Stretching zero-point energy of HSN

Consider the 2 bonds of HSN, leaving out all other motion: 1 is N–S (1.493 Å, a = 2.19 Å⁻¹); 2 is S–H (1.420 Å, a = 1.92 Å⁻¹). With Δrᵢ a bond's extension and aᵢ its Morse parameter, let xᵢ = aᵢΔrᵢ ∈ ℝ, pᵢ = −i∂/∂xᵢ and yᵢ = 1 − exp(−xᵢ). Wilson's kinetic matrix and B3LYP/def2-TZVPP force constants, rounded and without couplings under 0.4%, give symmetric matrices g and f. In cm⁻¹, H = p·gp + y·fy, with

p·gp = 8.3p₁² + 63.6p₂² − 1.5p₁p₂,
y·fy = 43100y₁² + 17000y₂² + 6900y₁y₂.

Bound its lowest eigenvalue E. All claims are about this model, not about experiment.

Bounds, including any figure marked "at least" or "at most", are rounded outwards (lower ones down, upper ones up); within lower bounds, ε and d·η/2 are rounded up, and the bonds' energies down, while the full N is shrunk slightly. The percentages below come from the printed numbers.

Uncoupled, each bond would be a Morse oscillator with energy √(gᵢᵢfᵢᵢ) − gᵢᵢ/4, in all 596.030 + 1023.908 = 1619.938. Since |2gᵢⱼpᵢpⱼ| ≤ ε(gᵢᵢpᵢ² + gⱼⱼpⱼ²) for ε = |gᵢⱼ|/√(gᵢᵢgⱼⱼ), and likewise for f, paying for the cross terms leaves the shares (0.967, 0.967) of the gᵢᵢ and (0.872, 0.872) of the fᵢᵢ. So E ≥ 547.21 + 939.45 = 1486.66, and with one quantum in bond 1 the next level is at least 2569.06.

Completing a square with any vector field F(x) gives p·gp ≥ div F − F·g⁻¹F. Take F = N(y − η) for a matrix N with diagonal d, so that div F = Σdᵢ(1 − yᵢ), and put η = f⁻¹d/2. What remains is a quadratic form, and

E ≥ tr N − d·η/2 whenever f − Nᵀg⁻¹N ⪰ 0.

For N = diag(558.7, 998.9) that matrix has the pivots 5450, 0.427, and E ≥ 1557.6 − 15.43. The choice N = √(gf) makes the matrix vanish. Its trace is half the sum of the harmonic frequencies 1185.0, 2081.1, which before their rounding is at least 1633.028. It has d = (595.00, 1038.03) and η = (0.00453, 0.0296), whose unrounded values give d·η/2 ≤ 16.717. A rounded version that passes the test exactly is N = [595, 9.73; 114.57, 1038.02], which gives 1616.303.

From above, take the product of exp(−bᵢ(1 − mᵢ)xᵢ + bᵢyᵢ), with b = (72.06, 16.35) and means ⟨y⟩ = m = (0.00456, 0.0297). Its energy is 802.17 (kinetic) + 802.13 (variances) + 16.83 (m·fm). Ritz's method multiplies it by polynomials in y. Each distance below is to the best opposite bound, 1616.34229 or 1616.34248, relative to the anharmonic correction 16.717.

method | bound | distance | time
N diagonal | ≥ 1542.17 | 444% | 20 ms
N full (4 entries) | ≥ 1616.311 | 0.19% | 2 ms
degree 0 (1 function) | ≤ 1621.2 | 29% | 10 ms
degree 2 (6 functions) | ≤ 1616.441 | 0.59% | 10 ms
degree 4 (15 functions) | ≤ 1616.3437 | 0.0084% | 10 ms
degree 6 (28 functions) | ≤ 1616.34248 | 0.0011% | 20 ms

Temple's inequality, with the variance 0.1654 at degree 6 and the next level's bound 2569.06, gives E ≥ 1616.34229. That beats the full N. So 1616.34229 ≤ E ≤ 1616.34248 for HSN, and the uncoupled value is too high by at least 3.5.

Relative to the diagonal, bonds 1 and 2 are coupled by −0.033 in g and 0.127 in f, and their y's have correlation −0.077 in the Ritz state. Ignoring it costs at most 75 from below (N diagonal) and at most 4.9 from above (a product).

For other masses, recalculate the full N, and the Ritz value at degree 6 with b and m adapted to the new g. A deuteron on bond 2 makes g₂₂ = 32.79 and 1330.422 ≤ E ≤ 1330.449.

Gaps and ratios use the printed bounds unless stated. Intermediate decimals and uncertified values are each rounded from full precision. The final lower bound is from Temple's inequality. The rounded N that is printed proves less.